Stretching zero-point energy of 1,1,1,2,2,2-hexafluoroethane

Consider the 7 bonds of 1,1,1,2,2,2-hexafluoroethane (SMILES FC(F)(F)C(F)(F)F), leaving out all other motion: 1, 2, 3, 4, 5 and 6 are C–F (1.331 Å, a = 2.11 Å⁻¹); 7 is C–C (1.548 Å, a = 1.79 Å⁻¹). With Δrᵢ a bond's extension and aᵢ its Morse parameter, let xᵢ = aᵢΔrᵢ ∈ ℝ, pᵢ = −i∂/∂xᵢ and yᵢ = 1 − exp(−xᵢ). Wilson's kinetic matrix and B3LYP/def2-SVP force constants, rounded and without couplings under 0.4%, give symmetric matrices g and f. In cm⁻¹, H = p·gp + y·fy, with

p·gp = 10.2(p₁² + p₂² + p₃² + p₄² + p₅² + p₆²) + 9p₇² − 4.1(p₁p₅ + p₁p₆ + p₂p₃ + p₂p₄ + p₃p₄ + p₅p₆) − 3.6(p₁p₇ + p₂p₇ + p₃p₇ + p₄p₇ + p₅p₇ + p₆p₇),
y·fy = 38000(y₁² + y₂² + y₃² + y₄² + y₅² + y₆²) + 34400y₇² + 950(y₁y₂ + y₃y₅ + y₄y₆) + 1100(y₁y₃ + y₁y₄ + y₂y₅ + y₂y₆ + y₃y₆ + y₄y₅) + 9600(y₁y₅ + y₁y₆ + y₂y₃ + y₂y₄ + y₃y₄ + y₅y₆) + 3400(y₁y₇ + y₂y₇ + y₃y₇ + y₄y₇ + y₅y₇ + y₆y₇).

Bound its lowest eigenvalue E. All claims are about this model, not about experiment.

Bounds, including any figure marked "at least", are rounded outwards (lower ones down, upper ones up); within lower bounds, ε and d·η/2 are rounded up. The percentages below come from the printed numbers.

Uncoupled, each bond would be a Morse oscillator with energy √(gᵢᵢfᵢᵢ) − gᵢᵢ/4, in all 6·620.025 + 554.167 = 4274.317. Since |2gᵢⱼpᵢpⱼ| ≤ ε(gᵢᵢpᵢ² + gⱼⱼpⱼ²) for ε = |gᵢⱼ|/√(gᵢᵢgⱼⱼ), and likewise for f, paying for the cross terms leaves the shares (0.41, 0.41, 0.41, 0.41, 0.41, 0.41, −0.128) of the gᵢᵢ and (0.655, 0.655, 0.655, 0.655, 0.655, 0.655, 0.712) of the fᵢᵢ. With a share that is negative, this way of separating the bonds gives no useful bound.

Completing a square with any vector field F(x) gives p·gp ≥ div F − F·g⁻¹F. Take F = N(y − η) for a matrix N with diagonal d, so that div F = Σdᵢ(1 − yᵢ), and put η = f⁻¹d/2. What remains is a quadratic form, and

E ≥ tr N − d·η/2 whenever f − Nᵀg⁻¹N ⪰ 0.

For N = diag(429.5, 429.5, 429.5, 429.5, 429.5, 429.5, 223.4) that matrix has the pivots 15100, 14800, 14000, 12800, 11800, 8470, 205, and E ≥ 2800.4 − 5.76. The choice N = √(gf) makes the matrix vanish. Its trace is half the sum of the harmonic frequencies 737.2, 1059.7, 1274.0, 1274.0, 1276.9, 1276.9, 1322.1, which before their rounding is at least 4110.42. It has d = (598.49, 598.49, 598.49, 598.49, 598.49, 598.49, 519.50) and η = (0.00588, 0.00588, 0.00588, 0.00588, 0.00588, 0.00588, 0.00581), whose unrounded values give d·η/2 ≤ 12.08.

From above, take the product of exp(−bᵢ(1 − mᵢ)xᵢ + bᵢyᵢ), with b = (61.04, 61.04, 61.04, 61.04, 61.04, 61.04, 61.82) and means ⟨y⟩ = m = (0.00611, 0.00611, 0.00611, 0.00611, 0.00611, 0.00611, 0.00627). Its energy is 2132.86 (kinetic) + 2132.70 (variances) + 13.15 (m·fm). Ritz's method multiplies it by polynomials in y. Each distance below is to the best opposite bound, 4098.34 or 4099.07, relative to the anharmonic correction 12.08.

method | bound | distance | time
N diagonal | ≥ 2794.64 | 10800% | 30 ms
N on bonds that meet (31 entries) | ≥ 4088.5 | 88% | 30 ms
N full (49 entries) | ≥ 4098.34 | 6.0% | 10 ms
degree 0 (1 function) | ≤ 4278.8 | 1490% | 60 ms
degree 2 (36 functions) | ≤ 4124.4 | 216% | 60 ms
degree 4 (330 functions) | ≤ 4103.0 | 39% | 80 ms
degree 6 (1716 functions) | ≤ 4099.7 | 11% | 100 ms
degree 8 (6435 functions) | ≤ 4099.07 | 6.0% | 400 ms

So 4098.34 ≤ E ≤ 4099.07 for 1,1,1,2,2,2-hexafluoroethane, and the uncoupled value is too high by at least 170.

Forcing some entries of N to zero, and maximizing its trace again, shows what the 4 kinds of pair with the largest |NᵢⱼNⱼᵢ| are worth; the loss is the fall in the lower bound. Couplings are relative to the geometric mean of the diagonal, and the correlation of the y's is the Ritz state's.

pairs | bonds | in g | in f | correlation | loss
(1,7) (2,7) (3,7) (4,7) (5,7) (6,7) | C–F, C–C | −0.188 | 0.047 | −0.123 | 290
(1,5) (1,6) (2,3) (2,4) (3,4) (5,6) | C–F, C–F | −0.201 | 0.126 | −0.162 | 430
(1,2) (3,5) (4,6) | C–F, C–F | 0 | 0.013 | −0.006 | 9.7
(1,3) (1,4) (2,5) (2,6) (3,6) (4,5) | C–F, C–F | 0 | 0.014 | −0.008 | 5.8

Gaps and ratios use the printed bounds unless stated. Intermediate decimals and uncertified values are each rounded from full precision. The final lower bound is that of the full N, kept to eight decimals.